Be₂⁷⁺ at a bond length of 15, lowest δu state: a short moment bootstrap, with its complete proof

An electron moves around two fixed nuclei on the z axis: A, of charge 4, at z = −7.5, and B, of charge 4, at z = 7.5. Its distances are a from A and b from B. E is the lowest level with angular momentum 2 about the z axis that is odd in z. In atomic units, without the constant Coulomb energy between A and B,
  H = −∇²/2 + V, with V = −4/a − 4/b.
A large variational calculation gives a computed E, which guides the searches but is not used in the proofs. The task is to bound E from both sides without a basis set, by a proof that can be checked by hand.

Use the prolate spheroidal coordinates λ = (a + b)/15 and μ = (a − b)/15, and let p = λ² − μ², so that λ ≥ 1, −1 ≤ μ ≤ 1 and V = −16λ/(15p). The lowest state is unique and has no nodes beyond those that its symmetry forces, so it is χ times a function of λ and μ that is even in μ, where χ = (x + iy)²z. As ∇²χ = 0, ∇²(χf) = χΔf, where Δf = ∇²f + 2∇χ·∇f/χ. Then
  |∇λ|² = 4(λ² − 1)/(225p), |∇μ|² = 4(1 − μ²)/(225p), ∇λ·∇μ = 0, Δλ = 32λ/(225p) − 8/(225λp), Δμ = 8/(225μp) − 32μ/(225p).

Let ψ be the lowest state, ⟨X⟩ the mean of X with weight |ψ|², and g = ∇ ln(ψ/χ). For any function f, ⟨f(H − E)⟩ = 0, which after integrating by parts reads
  ⟨f|g|²/2 + f(V − E) − Δf/4⟩ = 0.
For any vector field Y, integrating by parts gives
  ⟨Y·g + div Y/2⟩ = 0,
where div includes the weight |χ|², so that div(h∇v) = ∇h·∇v + hΔv. Here Y and ∇f must stay bounded near the charges, have no jumps, and grow at most like a power, so that no boundary term is left. The bootstrap keeps a few of these identities, forgets that they come from a wave function, and allows any probability distribution of the configuration and of g that satisfies them. The bound is the lowest energy of any allowed distribution. An identity that this distribution already satisfies can't improve it alone. One that it violates may not either, if other distributions tie with it. To prove a bound, add the identities with multipliers, so that f and Y become sums. Completing the square in g gives
  ⟨f(V − E) − Δf/4 + div Y/2 − |Y|²/(2f)⟩ ≤ 0, provided that f ≥ 0.
So if the function in these brackets is nowhere negative with E₀ in place of E, then (E − E₀)⟨f⟩ ≥ 0, and E ≥ E₀. “Proved” means that this was verified rigorously for all configurations by Bernstein subdivision. Proved bounds are rounded outwards, the window comes from the printed bounds, and its percentage is rounded up. Limits are for ε → 0⁺, and a vanishing probability can still add to a mean that is large there. The distributions are rounded, so they meet even the kept identities only to within about 3% of their terms.

Each round scans a list of 15 simple identities for single additions, taking each f with its matching Y. It also looks for groups, by adding all the identities up to some degree and, if they gain, dropping the least useful in turn. It sets aside additions that gain too little, are numerically doubtful, or would make more than 6 identities in all. Of the rest it keeps the one with the largest estimate of ln(old gap/new gap)/(n + 1), even if another has a better bound. Here n is the number of identities added, and the gap is to the computed E. Any other additions shown are picked afterwards, and only if their bounds are worse and don't nearly tie. The tests on the distributions also come afterwards, and play no part in the choice.

Start with (1) and (2):
  (1) f = 1: ⟨|g|²⟩/2 − 16⟨λ/p⟩/15 − E = 0.
  (2) Y = ∇λ: ⟨∇λ·g⟩ + 16⟨λ/p⟩/225 − 4⟨1/(λp)⟩/225 = 0.
With f = 1 and Y = 20∇λ, E ≥ −3.6 is proved.
The allowed distribution with the lowest energy is about this one (computed), which no wave function has:
  probability 1 at λ = 1/ε + 1, μ = 0 (far away, in the midplane), with g = −20∇λ
  probability 13ε at λ = 1 + ε, μ = 1 (at B), with g = −20∇λ

Round 1. Some of the candidate identities, tested on this distribution with E = −3.6:
  (3) Y = λμ∇μ: ⟨λμ∇μ·g⟩ + 2⟨λ/p⟩/75 − 2⟨λμ²/p⟩/25 = 0.
    Here the left side is 0 + 0.173 − 0.520 ≈ −0.347.
  (4) Y = μ∇μ: ⟨μ∇μ·g⟩ + 2⟨1/p⟩/75 − 2⟨μ²/p⟩/25 = 0.
    Here the left side is 0 + 0.173 − 0.520 ≈ −0.347.
  (5) f = λ: ⟨λ|g|²⟩/2 + 2⟨1/(λp)⟩/225 − 8⟨λ/p⟩/225 − 16⟨λ²/p⟩/15 − E⟨λ⟩ = 0.
    Here the left side tends to +∞.
  (6) Y = λ∇λ: ⟨λ∇λ·g⟩ + 2⟨λ²/p⟩/25 − 2⟨1/p⟩/75 = 0.
    Here the left side tends to −∞.
Adding identities to those kept so far would give (computed):
  (3): E ≥ −1.29
  (4): E ≥ −1.19
  (5) and (6): E ≥ −3.23
Keep (4). With f = 1 and Y = 11.3∇λ − 9.7μ∇μ, E ≥ −1.19 is proved.
The allowed distribution with the lowest energy is about this one (computed), which no wave function has:
  probability 0.59 at λ = 1.929, μ = 0.86 (8.0 from B), with g = −11.3∇λ + 8.34∇μ
  probability 0.41 at λ = 1, μ = 0.86 (between A and B, 1.1 from B), with g = −11.3∇λ + 8.34∇μ

Round 2. Some of the candidate identities, tested on this distribution with E = −1.19:
  (3) as above.
    Here the left side is 0.065 + 0.052 − 0.116 ≈ 0.001.
  (7) f = λμ²: ⟨λμ²|g|²⟩/2 − 2⟨λ/p⟩/75 + 2⟨μ²/(λp)⟩/225 + 2⟨λμ²/p⟩/45 − 16⟨λ²μ²/p⟩/15 − E⟨λμ²⟩ = 0.
    Here the left side is 1.10 − 0.05 + 0.01 + 0.06 − 1.82 + 1.36 ≈ 0.66.
  (8) Y = λμ²∇λ: ⟨λμ²∇λ·g⟩ + 2⟨λ²μ²/p⟩/25 − 2⟨μ²/p⟩/75 = 0.
    Here the left side is −0.154 + 0.137 − 0.035 ≈ −0.052.
  (9) f = λ²: ⟨λ²|g|²⟩/2 + 2⟨1/p⟩/75 − 2⟨λ²/p⟩/25 − 16⟨λ³/p⟩/15 − E⟨λ²⟩ = 0.
    Here the left side is 2.65 + 0.05 − 0.18 − 3.19 + 3.10 ≈ 2.43.
  (10) Y = λ²∇λ: ⟨λ²∇λ·g⟩ + 4⟨λ³/p⟩/45 − 8⟨λ/p⟩/225 = 0.
    Here the left side is −0.403 + 0.266 − 0.070 ≈ −0.207.
  (5) as above.
    Here the left side is 1.49 + 0.01 − 0.07 − 2.46 + 1.84 ≈ 0.81.
  (6) as above.
    Here the left side is −0.209 + 0.185 − 0.047 ≈ −0.071.
  (11) Y = μ³∇μ: ⟨μ³∇μ·g⟩ + 2⟨μ²/p⟩/45 − 22⟨μ⁴/p⟩/225 = 0.
    Here the left side is 0.0435 + 0.0583 − 0.0948 ≈ 0.0070.
Adding identities to those kept so far would give (computed):
  (3): no gain (meaning under about 1% of what is left to gain)
  (7) and (8): E ≥ −1.176
  (9) and (10): E ≥ −1.184
  (5) and (6): E ≥ −1.184
  (11): E ≥ −1.166
Keep (11). The optimum is near f = 1 and Y = 11.2∇λ + (4.18μ³ − 13μ)∇μ.
The search goes on, and adds identities in one more round. A short proof is then sought for each round in turn, from the last back, and this is the latest round that gives one. The best bound proved along the way, by Bernstein subdivision, is E ≥ −1.1615, with f = 1 + 0.02λ and Y = 11.432∇λ + (4.2μ³ − 13.24μ)∇μ.

No short proof is found for E₀ = −1.167, so settle for E₀ = −1.17. Try larger and larger scales for the multipliers, rounding them to whole numbers one at a time and optimizing the rest again. The shortest proof found has f = 6 and Y = 67∇λ + (25μ³ − 78μ)∇μ. Then
  Δf = 0
  div Y = −4(134/λ + 234 − 536λ − 827μ² + 275μ⁴)/(225p)
  |Y|² = 17956(λ² − 1)/(225p) + 4(1 − μ²)(25μ³ − 78μ)²/(225p)
  U = f(V − E₀) − Δf/4 + div Y/2 = −(536/λ + 936 + 736λ − 3159p − 3308μ² + 1100μ⁴)/(450p)
No term of f is negative, so it remains to show that 2fU ≥ |Y|². Multiply by D = 225λ(λ² − μ²), which is positive:
  2DU = −536 − 936λ − 736λ² + 3159λ³ + 149λμ² − 1100λμ⁴
  D|Y|² = −17956λ + 17956λ³ + 24336λμ² − 39936λμ⁴ + 18100λμ⁶ − 2500λμ⁸
  N = D(2fU − |Y|²) = −3216 + 12340λ − 4416λ² + 998λ³ − 23442λμ² + 33336λμ⁴ − 18100λμ⁶ + 2500λμ⁸
N/(Df²) is lowest near λ = 1.9, μ = 1, so try simple squares, including some that are small there, along with factors that can't be negative in any configuration, and choose among them by linear programming:
  N = 936λ(1 − μ²)(2 − 3μ²)² + 728(2 − λ)²(λ − 1) + 188λ(1 − μ²)²(2 − 3μ²)² + 34(λ² − 1) + 134λμ⁸(1 − μ²) + 2λ(1 − μ²)⁴(605 + 67μ²) + 270(λ − 1)³
In the final forms, every term is a product of squares and of factors that are nonnegative in the allowed ranges, so N ≥ 0 everywhere, and E ≥ −1.17.

For an upper bound, try ψ = χP exp(−S), with S = αλ and P a polynomial. With the parameters optimized (computed), a constant polynomial gives −0.8691. Add up to three more terms, one at a time, for as long as each closes at least 5% of the gap to the computed E and leaves the working short.
For the first of them, seven candidates are tried. The best, and a few of those that do clearly worse, would give:
  μ²: −1.0435
  λ²: −0.8691
  λμ²: −1.0431
  λ²μ²: −1.0422
  μ⁴: −1.1126
Keep μ⁴.
The other six are tried for the next term, and are listed in the same way:
  μ²: −1.1298
  λ³: −1.1126
  λμ²: −1.1284
  λ: −1.1126
Keep μ².
The other five are tried for the next term. The best, λ²μ², would give −1.1298, which gains too little, so it is not kept.

Take S = 11λ and P = 1 + 28μ⁴ − 9μ². By the variational principle E ≤ ⟨WP² + |∇P|²/2⟩/⟨P²⟩, where ⟨X⟩ is now the mean of X with weight |χ|² exp(−2S). Here
  W = V + ΔS/2 − |∇S|²/2 = −2(22/λ − 121 + 32λ + 121λ²)/(225p)
  P² = 1 − 18μ² + 137μ⁴ − 504μ⁶ + 784μ⁸
  |∇P|²/2 = 8(81μ² − 1089μ⁴ + 4144μ⁶ − 3136μ⁸)/(225p)
The volume element times |χ|² is proportional to λ²μ²(1 − μ²)²(λ² − 1)²(λ² − μ²), with μ from 0 to 1 and λ from 1 to ∞. Every integrand is then a polynomial times exp(−kλ), and the integrals Aₙ of λⁿ exp(−kλ) obey Aₙ = A₀ + nAₙ₋₁/k.
With the exact means, ⟨P²⟩ ≈ 8.44400 and ⟨WP² + |∇P|²/2⟩ ≈ −9.53437, which proves E ≤ −1.1291.

Together, −1.17 ≤ E ≤ −1.1291, a window of 0.0409. The continuum for this symmetry starts at 0, so the state is bound, and the window is at most 3.7% of its binding energy.